The low levels of He₄H₂⁹⁺ as a piece of the diamond lattice

Nuclei 1–6, of charges 1, 2, 2, 2, 2, 1, are fixed at (0,0,2), (0,2,0), (1,1,1), (1,3,3), (2,2,2) and (3,3,1), in units of 1.5/√3. An electron in ℝ³, at distances r₁, …, r₆ from them, has H = −½Δ − 1/r₁ − 2/r₂ − 2/r₃ − 2/r₄ − 2/r₅ − 1/r₆ in atomic units. Which levels lie below −3.645, and in what order?

Bounds are rounded outwards (lower ones down, upper ones up). Gaps come from the printed bounds.

The point group C₂ makes the sites within {1,6}, {2,4} and {3,5} equivalent. Its 2 symmetry sectors are named here by a function that belongs to each, about the centroid, (s) being the invariant one. The second level of (s) is called 2(s). One s orbital on each of the 6 sites spans 3×(s) and 3×(z), and the 18 p orbitals span 9×(s) and 9×(z).

The table gives the distances Rᵢⱼ and, from their unrounded values, the potential of the other charges Zⱼ and ⟨H⟩ (rounded up) in each nucleus's own 1s orbital.
site | to 1 | to 2 | to 3 | to 4 | to 5 | to 6 | Σ Zⱼ/Rᵢⱼ | 1s energy
1 | 0 | 2.45 | 1.5 | 2.87 | 2.45 | 3.77 | 3.93 | −4.21
2 | 2.45 | 0 | 1.5 | 2.87 | 2.45 | 2.87 | 3.60 | −5.58
3 | 1.5 | 1.5 | 0 | 2.45 | 1.5 | 2.45 | 4.56 | −6.52

By Birman–Schwinger, the levels below −(2.7)²/2 are as many as the eigenvalues above 2.7 of Σ ZᵢPᵢₙ/n, where Zᵢ is site i's charge and Pᵢₙ projects on its shell n of Sturmians (hydrogen orbitals with exponent 2.7) in the inner product of −½Δ + 3.645. Past shell N, replacing 1/n by 0 can only lower that count, and by 1/(N+1) only raise it. The larger count is finite once 10/(N+1) < 2.7, from N = 3 on. Interval arithmetic gives these numbers of levels in each sector, and of states in all:
N | (s) | (z) | states | time
2 | ≥1 | ≥0 | ≥1 | 9 ms
3 | 1–18 | 1–16 | 2–34 | 30 ms
4 | 2–8 | 2–6 | 4–14 | 40 ms
6 | 4–5 | 3 | 7–8 | 0.1 s
8 | 5 | 3 | 8 | 0.8 s
So exactly 8 states, not counting spin, lie below −3.645.

Moving the exponent from 2.7 until a count changes encloses each level E.
level | N=4 (0.4 s) | N=6 (0.8 s) | N=9 (7.2 s) | functions | last gap/(−E)
1(s) | [−7.46, −5.95] | [−7.06, −6.73] | [−6.972, −6.881] | 855 | 1%
2(s) | [−6.69, −4.11] | [−5.78, −5.08] | [−5.57, −5.38] | 855 | 4%
3(s) | [−4.83, −2.98] | [−4.41, −4.05] | [−4.325, −4.263] | 855 | 1%
4(s) | [−4.58, −2.91] | [−4.20, −3.85] | [−4.141, −4.098] | 855 | 1%
5(s) | [−4.39, −2.58] | [−3.94, −3.58] | [−3.860, −3.802] | 855 | 2%
1(z) | [−7.04, −4.71] | [−6.41, −5.88] | [−6.27, −6.13] | 855 | 2%
2(z) | [−6.61, −3.93] | [−5.62, −4.85] | [−5.38, −5.17] | 855 | 4%
3(z) | [−4.87, −3.01] | [−4.60, −4.17] | [−4.536, −4.465] | 855 | 2%
Of 15 pairs of levels in different sectors, these columns order 3, 12 and 14. N = 9 proves 1(s) < 1(z) < (2(s), 2(z), overlapping) < 3(z) < 3(s) < 4(s) < 5(s).

The counts are also what Lehmann's method needs. If (H−λ)(H+3.645) is negative on the span of m independent trial functions of a sector, the top m of its counted levels lie above λ. With Ritz's upper bounds, even-tempered s, p, d and f Gaussians of that symmetry give
1(s) in [−6.937308, −6.937240], 2(s) in [−5.491320, −5.491232], 3(s) in [−4.30081, −4.30021], 4(s) in [−4.12649, −4.12603] and 5(s) in [−3.8415, −3.8393] (456 functions, 42 s);
1(z) in [−6.215126, −6.215056], 2(z) in [−5.290421, −5.290323] and 3(z) in [−4.51110, −4.51082] (456 functions, 42 s).
Taking the better of each pair of bounds, 1(s) < 1(z) < 2(s) < 2(z) < 3(z) < 3(s) < 4(s) < 5(s).

The first excitation, to 1(z), costs between 0.722 and 0.723.

With all lengths times 0.5, N = 9 gives 1(s) in [−11.580, −11.547], 1(z) in [−9.108, −9.051], 2(s) in [−7.736, −7.685], 2(z) in [−7.463, −7.438], 3(z) in [−5.55, −5.48], 3(s) in [−5.789, −5.767], 4(s) in [−5.507, −5.469] and 5(s) in [−5.013, −4.998]. So on the way 3(z) crosses 3(s).